Binary alloy on the simple cubic lattice, with V₁, V₂, V₄ and V₅

The infinite simple cubic lattice consists of the integer points (x, y, z), with metric R² = x² + y² + z². Each site has an occupation n = 0 or 1, and H = Σ V nᵢnⱼ, counting each pair once, with couplings labelled by symmetry class. A solute atom has n = 1, and a host atom n = 0.

class | R² | example | pairs per site
1 | 1 | (0,0,0) to (1,0,0) | 3
2 | 2 | (0,0,0) to (1,1,0) | 6
4 | 4 | (0,0,0) to (2,0,0) | 3
5 | 5 | (0,0,0) to (2,1,0) | 12

Bound the least energy per site E₀ at each concentration θ from 0 to 1/4, for (V₁, V₂, V₄, V₅) = (4, 3, 2, 1).

With spatial averages θ = ⟨n⟩ and P = ⟨nᵢnⱼ⟩, the energy per site is E = 3V₁P₁ + 6V₂P₂ + 3V₄P₄ + 12V₅P₅. An inequality that holds in every state of a small cluster can be averaged over all the cluster's symmetry images. That makes it a linear constraint on these moments in any configuration, periodic or not. Below, a, b, c, … are the values on a cluster's sites, in order, and brackets give the classes of their pairs. Coexisting domains of two structures attain the chord between their points (θ, E). Kanamori's method proves a chord to be E₀ by writing E minus the chord as a sum of nonnegative terms.

For (4, 3, 2, 1), E = 12P₁ + 18P₂ + 6P₄ + 12P₅. A search of periodic cells suggests these structures, with moments (θ, P₁, P₂, P₄, P₅):
I: the pure host; (0, 0, 0, 0, 0); E = 0
II: solute atoms only at (0,0,0), (1,1,1), with periods (2,2,0), (2,0,2), (0,2,2) (16-site cell, space group Fd-3m); (1/8, 0, 0, 0, 0); E = 0
III: solute atoms only at (0,0,0), with periods (1,1,1), (1,−1,1), (−1,1,1) (4-site cell, space group Im-3m); (1/4, 0, 0, 1/4, 0); E = 3/2

Chord I–II is exact, as E = 12P₁ + 18P₂ + 6P₄ + 12P₅ ≥ 0.
On the centred octahedron a (0,0,−1), b (0,−1,0), c (−1,0,0), d (0,0,0), e (1,0,0), f (0,1,0), g (0,0,1) [ad, bd, cd, de, df, dg in class 1; ab, ac, ae, af, bc, be, bg, cf, cg, ef, eg, fg in 2; ag, bf, ce in 4], the integer N = a+b+c+d+e+f+g has ⟨N⟩ = 7θ and ⟨N²⟩ = 7θ + 12P₁ + 24P₂ + 6P₄, so (N−1)(N−2) ≥ 0 gives L₁ = 1 − 7θ + 6P₁ + 12P₂ + 3P₄ ≥ 0.
On the 12-site cluster a (0,−1,0), b (1,−1,0), c (−1,0,0), d (0,0,0), e (1,0,0), f (2,0,0), g (−1,1,0), k (0,1,0), l (1,1,0), m (2,1,0), o (0,2,0), p (1,2,0), add these lines, whose means follow the arrows:
  −(a + b + c + f + g + m + o + p) − 2(d + e + k + l) → −16θ
  2(de + dk + el + kl) + ab + ad + be + cd + cg + ef + fm + gk + ko + lm + lp + op → 20P₁
  2(dl + ek) + ac + ae + bd + bf + ck + dg + em + fl + go + kp + lo + mp → 16P₂
  ak + bl + ce + df + do + ep + gl + km → 8P₄
  af + ag + al + bc + bk + bm + cl + co + dm + dp + eg + eo + fk + fp + gp + mo → 16P₅
Over 2¹² states the least sum is −2, so L₂ = 1 − 8θ + 10P₁ + 8P₂ + 4P₄ + 8P₅ ≥ 0.
On a (1,0,−1), b (0,1,−1), c (1,1,−1), d (0,0,0), e (1,0,0), f (2,0,0), g (0,1,0), k (1,1,0), l (2,1,0), m (0,2,0), o (1,2,0), p (0,0,1), r (1,0,1), s (0,1,1), t (1,1,1), u (2,1,1), v (1,2,1), add:
  −2(e + g + t) − 3(a + b + c + f + l + m + o + u + v) − 4(d + r + s) − 6p − 9k → −60θ
  6(dp + pr + ps) + 3(ck + kl + ko) + 2(ek + gk + kt) → 33P₁
  6(dk + kr + ks) + 4(dr + ds + rs) + 3(ad + af + ak + bd + bk + bm + cl + co + fk + fr + km + ku + kv + lo + ms + ru + sv + uv) + 2(ab + ce + cg + eg + el + et + fu + go + gt + lt + mv + ot) → 108P₂
  3(ar + bs + df + dm + rv + su) + 2(ct + eo + gl) → 24P₄
  3(ao + ap + bl + bp + cu + cv + fo + fp + lm + mp + pu + pv) + 2(at + bt + em + ev + fg + gu) + cr + cs + dl + do + ls + or → 54P₅
  6kp − 2(cd + lr + os) → 0, in a further class 3, with R² = 3
Over 2¹⁷ states the least sum is −9, so L₃ = 3 − 20θ + 11P₁ + 36P₂ + 8P₄ + 18P₅ ≥ 0.
On a cluster of 19 sites, optimized weights (not listed), checked on all 2¹⁹ states, give L₄ = 1 − 6θ − 3P₁ + 22P₂ + 4P₄ + 8P₅ ≥ 0.
Chord II–III is not proved: E − (12θ − 717/452) = (3/113)L₁ + (519/452)L₂ + (9/113)L₃ + (39/226)L₄ + (207/113)P₂ ≥ 0 falls 39/452 short, at moments (169/904, 13/452, 0, 41/904, 3/904) for which no structure was found.

The formation energies E − 48θ are −6 (II) and −21/2 (III). A linear program at fixed θ also bounds E₀, starting from the range that the one-site moment leaves each term alone (Fréchet's inequalities). The table gives its bound at the θ of II and III as larger clusters are admitted, and the worst gap there, relative to the 3/2 by which III beats a random arrangement with the same θ, which has E = 3.

θ | 1/8 | 1/4 | gap
each term alone (Fréchet) | 0 | 0 | 100%
plus L on ≤ 7 sites | 0 | 9/8 | 25%
plus L on ≤ 12 sites | 0 | 11/8 | 8.3%
plus L on ≤ 17 sites | 0 | 483/328 | 1.8%
plus L on ≤ 19 sites | 0 | 483/328 | 1.8%

The searches whose results were kept took 3 s.